Bounds on the charge gap of an open chain of 5 sites in the Hubbard model

The five sites have one orbital each, and the four bonds are 1–2–3–4–5. The Hamiltonian is H = −t Σ hᵢⱼ + U Σ nᵢ↑nᵢ↓, where hᵢⱼ = Σσ (c†ᵢσ cⱼσ + h.c.) hops along a bond. Here t = 1 and U = 2, so energies are in units of t.

E(N) is the lowest energy of this finite lattice model with N electrons and any spin. We bound Δ = E(6) + E(4) − 2E(5).

Bounds are rounded outwards (lower ones down, upper ones up). Differences and percentages come from the printed numbers.

The one-electron levels are ±1.732, ±1 and 0, so five free electrons leave an open shell, with one in the orbital at 0. Site by site, the frontier orbital is (0.58, 0, −0.58, 0, 0.58) at 0. The graph is bipartite, so particle–hole symmetry gives E(6) = E(4) + 2.

energy | N = 4 | N = 5 | N = 6 | second difference
free electrons | −5.464 | −5.464 | −5.464 | 0.000
least interaction energy | 0 | 0 | 2 | 2
best determinant found (upper bounds) | −3.823 | −3.249 | −1.823 | 0.852
numerical eigenvector (upper bounds) | −4.166 | −3.554 | −2.166 | 0.776

The numerical eigenvectors have spins 0, 1/2 and 0. To prove Δ > 0, lower bounds on E(4) and E(6) must add up to more than 2×(−3.554) = −7.108. For each N we minimize ⟨H⟩ over moments for which ⟨A†B⟩ is a positive semidefinite matrix and ⟨A†(Σnᵢ − N)⟩ = 0, averaging over the symmetry (1↔5, 2↔4), and verify the dual solution in interval arithmetic. For N = 5 every multiplet has a member with total Sᶻ = ½, so that is fixed too. Rung 0 draws A and B from 1, cᵢσ, nᵢ, nᵢ↑nᵢ↓, cᵢ↑cᵢ↓ and the spins Sᵢ, and each later rung adds a family, all together with adjoints, spin-rotated images and i ↔ j.

rung | added | most moments | seconds | E(4) ≥ | E(5) ≥ | E(6) ≥ | Δ ≥ | Δ ≤
0 | – | 52 | 0.07 | −5.465 | −5.465 | −3.465 | −1.822 | 4.598
1 | nᵢ↓cᵢ↑ on the 5 sites | 68 | 0.06 | −4.326 | −3.688 | −2.326 | 0.456 | 1.044
2 | Sᶻᵢcⱼ↑ + S⁻ᵢcⱼ↓ on the 4 bonds | 108 | 0.09 | −4.213 | −3.595 | −2.213 | 0.682 | 0.858
3 | Sᶻᵢcₖ↑ + S⁻ᵢcₖ↓ on the 3 pairs i, k two bonds apart | 150 | 0.1 | −4.196 | −3.580 | −2.196 | 0.716 | 0.828
4 | nᵢcⱼ↑ on the 4 bonds | 208 | 0.2 | −4.180 | −3.570 | −2.180 | 0.748 | 0.808
5 | c†ⱼ↓cᵢ↑cᵢ↓ on the 4 bonds | 278 | 0.3 | −4.169 | −3.560 | −2.169 | 0.770 | 0.788
6 | c†c and cc on all 10 pairs (the D, Q and G conditions) | 333 | 0.4 | −4.169 | −3.559 | −2.169 | 0.770 | 0.786
7 | the spin-½ parts of c†cc, one factor per site, on the 3 connected triples | 462 | 1.2 | −4.167 | −3.555 | −2.167 | 0.774 | 0.778

Rung 1 is the first to prove Δ > 0. By the last, five electrons are favoured over both 4 and 6 for every chemical potential between −3.554 + 4.167 = 0.613 and −2.167 + 3.554 = 1.387. Rung 3 shows that the determinants' 0.852 is too high. The last brackets on the three energies are 0.001, 0.001 and 0.001 wide, which makes that on Δ 0.004 wide, or 0.52% of the trial states' |Δ|.

Rung 7 gives these bounds when it is told less about the sector.

rung 7 with | E(4) ≥ | E(5) ≥ | E(6) ≥ | Δ ≥ | Δ ≤
no condition on Sᶻ | −4.167 | −3.561 | −2.167 | 0.774 | 0.790
only ⟨Σnᵢ⟩ = N | −4.167 | −3.563 | −2.167 | 0.774 | 0.794

These are some of the last rung's uncertified moments, with the symmetry-averaged trial states' in brackets.

moment | N = 4 | N = 5 | N = 6
⟨n₁⟩ | 0.757 (0.757) | 1.000 (1.000) | 1.243 (1.243)
⟨n₂⟩ | 0.893 (0.893) | 1.000 (1.000) | 1.107 (1.107)
⟨n₃⟩ | 0.699 (0.699) | 1.000 (1.000) | 1.301 (1.301)
Σ⟨nᵢ↑nᵢ↓⟩ | 0.486 (0.487) | 0.743 (0.744) | 1.486 (1.487)

Around other electron numbers, rung 7 gives:

N | E(N) ≥ | E(N) ≤ | Δ ≥ | trial Δ | Δ ≤
2 | −3.136 | −3.135 | – | – | –
3 | −3.833 | −3.832 | 0.361 | 0.363 | 0.365
4 | −4.167 | −4.166 | 0.944 | 0.946 | 0.948
5 | −3.555 | −3.554 | 0.774 | 0.776 | 0.778
6 | −2.167 | −2.166 | 0.944 | 0.946 | 0.948
7 | 0.167 | 0.168 | 0.361 | 0.363 | 0.365
8 | 2.864 | 2.865 | – | – | –